Closed-form bounds for a C₁₇H₁₃ radical with three hexagons in the Hubbard model

The molecule is C₁₇H₁₃, with the SMILES C=CC1=Cc2cccc3cc(C=C)cc(c23)[CH]1. Its 17 carbons, numbered in that order, have one π orbital each, and the 19 bonds are 1–2–…–13, 14–15–16, 3–17, 5–16, 9–16, 11–14 and 15–17. The Hamiltonian is H = −t Σ hᵢⱼ + U Σ nᵢ↑nᵢ↓, where hᵢⱼ = Σσ (c†ᵢσ cⱼσ + h.c.) hops along a bond. Here t = 1 and U = 12, so energies are in units of t.

We bracket E₀, the lowest energy of this finite lattice model with 17 π electrons, from the bond graph and its spectrum. Working figures are rounded, while bounds come from interval arithmetic.

Bounds are rounded outwards (lower ones down, upper ones up), and working figures to the nearest. Gaps and percentages come from the printed bounds.

The graph is bipartite, with the nine atoms 2, 4, 6, 8, 10, 12, 14, 16 and 17 on one sublattice and eight on the other, so by Lieb's theorem the ground state has spin 1/2. Its adjacency matrix A has one zero eigenvalue, and the others are ±x, where y = x² solves y⁸ − 19y⁷ + 144y⁶ − 566y⁵ + 1253y⁴ − 1587y³ + 1113y² − 393y + 54 = 0. So x = 2.4909, 1.9696, 1.8342, 1.4142, 1.2856, 1, 0.6840 and 0.6566. Dropping the repulsion gives E₀ ≥ −2Σx ≥ −22.671.

At half filling the repulsion equals 6Σ(nᵢ − 1)². Give each atom all of its repulsion and half of each hop. Its d neighbours act as one orbital with hopping √d/2, so that star's lowest energy is 3 − √(9 + d). With two of degree 1, nine of degree 2 and six of degree 3, E₀ ≥ −2×0.1623 − 9×0.3167 − 6×0.4642 = −5.9601.

Langer and Mattis's bound splits H − 51 by spin, into two copies of Tσ + 3Σsᵢ(nᵢσ − ½), where Tσ is one spin's hopping and sᵢ = 2nᵢ,−σ − 1 = ±1 is conserved. With s the diagonal matrix of those signs, each is at least −½tr√(A² + 9 − 3(As + sA)). Changing sign on one sublattice reverses only the last term, so by concavity it can be dropped:
E₀ ≥ 51 − tr√(A² + 9) ≈ 51 − 2(3.8993 + 3.5888 + 3.5163 + 3.3166 + 3.2639 + 3.1623 + 3.0770 + 3.0710) − 3 = −5.7904, and the certified bound is E₀ ≥ −5.791.

Counting closed walks avoids the eigenvalues. From tr A² = 38, Jensen's inequality gives E₀ ≥ 51 − 17√(38/17 + 9) ≥ −5.983. The graph has 19 bonds, 27 two-bond paths, 38 three-bond paths, six three-armed stars and three 6-cycles, so tr A⁴ = 2×19 + 4×27 = 146 and tr A⁶ = 2×19 + 12×27 + 6×38 + 12×6 + 12×3 = 698. The Gauss rule with these moments of y = x² has nodes at the roots of 173y² − 1053y + 868, 0.983 and 5.104, with weights 11.834 and 5.166. It can only overestimate √(y + 9), whose fourth derivative is negative, so E₀ ≥ −5.792, which recovers 99% of the 0.192 that Jensen lost.

For upper bounds, let the two spins fill the negative levels of −A with opposite staggered potentials ±Δ. At Δ = 5.8, with ω = √(x² + Δ²), each eigenvalue ±x contributes −x²/ω to the hopping energy and Δ/ω to the total staggered moment.

x | eigenvalues | ω | x²/ω | Δ/ω
2.4909 | 2 | 6.3123 | 0.9829 | 0.9188
1.9696 | 2 | 6.1253 | 0.6333 | 0.9469
1.8342 | 2 | 6.0831 | 0.5531 | 0.9535
1.4142 | 2 | 5.9699 | 0.3350 | 0.9715
1.2856 | 2 | 5.9408 | 0.2782 | 0.9763
1.0000 | 2 | 5.8856 | 0.1699 | 0.9855
0.6840 | 2 | 5.8402 | 0.0801 | 0.9931
0.6566 | 2 | 5.8370 | 0.0739 | 0.9937
0.0000 | 1 | 5.8000 | 0.0000 | 1.0000

The hopping energy is −6.2128, and the moment per atom is m = 0.96933. Each atom's double occupancy is (1 − mᵢ²)/4, and uneven moments only lower the total, so this spin-density wave's repulsion is at most 51(1 − m²) ≈ 3.0804, and E₀ ≤ −3.132. A self-consistent unrestricted determinant reaches −3.135, with |n↑ − n↓| = 0.99 (1, 13), 0.97 (2, 4, 6, 7, 8, 10, 12, 14, 17) and 0.96 (3, 5, 9, 11, 15, 16) on the atoms in brackets.

A product of singlets puts the six-electron ground state on the hexagon {3, 4, 5, 15, 16, 17} (at most −1.3998) and the two-electron one on 1–2, 7–8, 9–10, 11–14 and 12–13 (6 − √40 = −0.3246 each), and leaves one electron on atom 6. The other eight bonds average to zero, so E₀ ≤ −3.022.

With the unrestricted determinant, −5.791 ≤ E₀ ≤ −3.135, a gap of 85% of that state's binding energy from separate atoms. Redoing the closed-form constructions at other U gives:

U | E₀ ≥ | ≤ spin-density wave | ≤ product of singlets | gap to the best of these
0.5 | −20.779 | −20.552 | −16.103 | 1.1%
1 | −19.095 | −18.445 | −14.408 | 3.5%
2 | −16.288 | −14.312 | −11.589 | 14%
4 | −12.331 | −8.695 | −7.810 | 42%
8 | −7.995 | −4.636 | −4.408 | 72%
16 | −4.501 | −2.360 | −2.291 | 91%